Consistent marginals for the Kitaev chain in a field

Each cell n ∈ ℤ has two spins ½, with Pauli matrices (Xₙ, Yₙ, Zₙ) and (X′ₙ, Y′ₙ, Z′ₙ), and

H = Σₙ [−XₙX′ₙ − 0.5 Y′ₙYₙ₊₁ − Zₙ − Z′ₙ].

Bound the ground-state energy per cell, e, by requiring a cluster's density matrix to look translation invariant.

Gaps and percentages come from the printed, rounded numbers, unless stated otherwise.

On the consecutive sites 1, 1′, 2, 2′, 3 (written 1…3), sharing each term equally among its copies gives

K = −(1/2) (X₁X′₁ + X₂X′₂ + Z′₁ + Z′₂) − (1/4) (Y′₁Y₂ + Y′₂Y₃) − (1/3) (Z₁ + Z₂ + Z₃),

whose translates add up to H. The sectors of K begin at −2.336381 for even parity of the number of steps down from all spins up and −1.955 for odd. The lowest is a root of 432λ⁴ + 576λ³ − 1452λ² − 1096λ − 161. So e ≥ −2.33639 (bounds are verified and rounded outwards). Averaged over translations, the true state has the same reduced density matrix (marginal) on sites 1, 1′, 2 and on 2, 2′, 3, and minimizing ⟨K⟩ under that condition raises the bound to −2.28631. To see what matters, each row below requires one more operator to have the same mean on all its copies in the cluster. Each was picked for its gain and simplicity, from up to 13 tried at that step.

operator | copies' means in the previous optimal density matrix | e ≥ | part of the full gain so far | lost if only this row is dropped (from unrounded values)
Z′ₙZₙ₊₁ | 0.75, 0.87 | −2.30918 | 54% | 0.1%
ZₙZ′ₙ | 0.968, 0.917 | −2.30044 | 72% | 2%
Zₙ | 0.90, 0.83, 0.92 | −2.29306 | 87% | 20%
Y′ₙYₙ₊₁ | 0.202, 0.243 | −2.29241 | 88% | 12%
XₙX′ₙ | 0.453, 0.423 | −2.28956 | 94% | 11%
YₙYₙ₊₁ | −0.079, −0.016 | −2.28677 | 99% | 6%

The multipliers of these conditions add terms that cancel between translates. Rounded, they give the certificate

K′ = −0.09 X₁X′₁ − 0.91 X₂X′₂ − 0.47 Y′₁Y₂ − 0.03 Y′₂Y₃ + 0.32 Z₁ − 1.355 Z₂ + 0.035 Z₃ − 0.5 Z′₁ − 0.5 Z′₂ + 0.04 Z′₁Z₂ − 0.04 Z′₂Z₃ − 0.33 Z₁Z′₁ + 0.33 Z₂Z′₂ − 0.08 Y₁Y₂ + 0.08 Y₂Y₃.

The sectors of K′ begin at −2.288 for even parity and −2.289952 for odd. So e ≥ −2.28996. The last row's −2.28677 uses the multipliers before rounding, and the full −2.28631 uses all the conditions, in separate certificates.

Matrix-product states of bond dimension χ give e ≤ −2.28589 (χ = 2) and −2.286047 (χ = 4 to 32). The best product state found has −2.000000, so the correlation energy is about 0.286047. The table's three lower bounds impose no condition, equal means for the terms of H, and equal marginals. The gap from the third to −2.286047 is given relative to the correlation energy.

best cluster tried of each length | states | no condition | terms of H | marginals | gap | time
1, 1′, 2 | 8 | −2.371 | −2.343 | −2.343 | 20% | 0.3 s
1…2′ | 16 | −2.333 | −2.2913 | −2.2913 | 1.8% | 0.01 s
1…3 | 32 | −2.33639 | −2.2899 | −2.28631 | 0.092% | 0.02 s
1…3′ | 64 | −2.311 | −2.2886 | −2.28630 | 0.088% | 0.03 s
1…4 | 128 | −2.322 | −2.2881 | −2.286063 | 0.0056% | 0.1 s
1…4′ | 256 | −2.303 | −2.2876 | −2.286063 | 0.0056% | 0.9 s

Hence −2.286063 ≤ e ≤ −2.286047. The lower bound comes from the marginals on sites 1…4′, by a separate certificate that is not printed. On sites 1…4′, operators outside H close 99% of the gap left at −2.2876.

uncertified mean | optimum on 5 spins | on 8 | trial state
XₙX′ₙ | 0.429 | 0.429 | 0.429
Y′ₙYₙ₊₁ | 0.200 | 0.199 | 0.199
Zₙ | 0.878 | 0.879 | 0.879
Z′ₙ | 0.878 | 0.879 | 0.879
Z′ₙZₙ₊₁ | 0.812 | 0.812 | 0.812
ZₙZ′ₙ | 0.956 | 0.956 | 0.956
YₙYₙ₊₁ | −0.051 | −0.048 | −0.048

The optimum has entropy 0.33 bits on sites 1…3 but 0.37 on 1, 1′, 2, a drop that no translation-invariant state can have. On 1…4′ the drop is 0.17 bits.

With coefficient g on O = Zₙ + Z′ₙ, equal marginals within sites 1…4 and freshly optimized trial states with χ ≤ 16 give:

g | e ≥ | e ≤ | product state | gap | ⟨O⟩ at the optimum | in the trial state
−0.25 | −1.1881 | −1.1862 | −1.0625 | 1.5% | 0.898 | 0.909
−0.5 | −1.48088 | −1.48054 | −1.25000 | 0.15% | 1.387 | 1.389
−1 | −2.286063 | −2.286047 | −2.000000 | 0.0056% | 1.758 | 1.758
−1.5 | −3.199655 | −3.199653 | −3.000000 | 0.0010% | 1.877 | 1.877
−2 | −4.152440 | −4.152438 | −4.000000 | 0.0013% | 1.927 | 1.927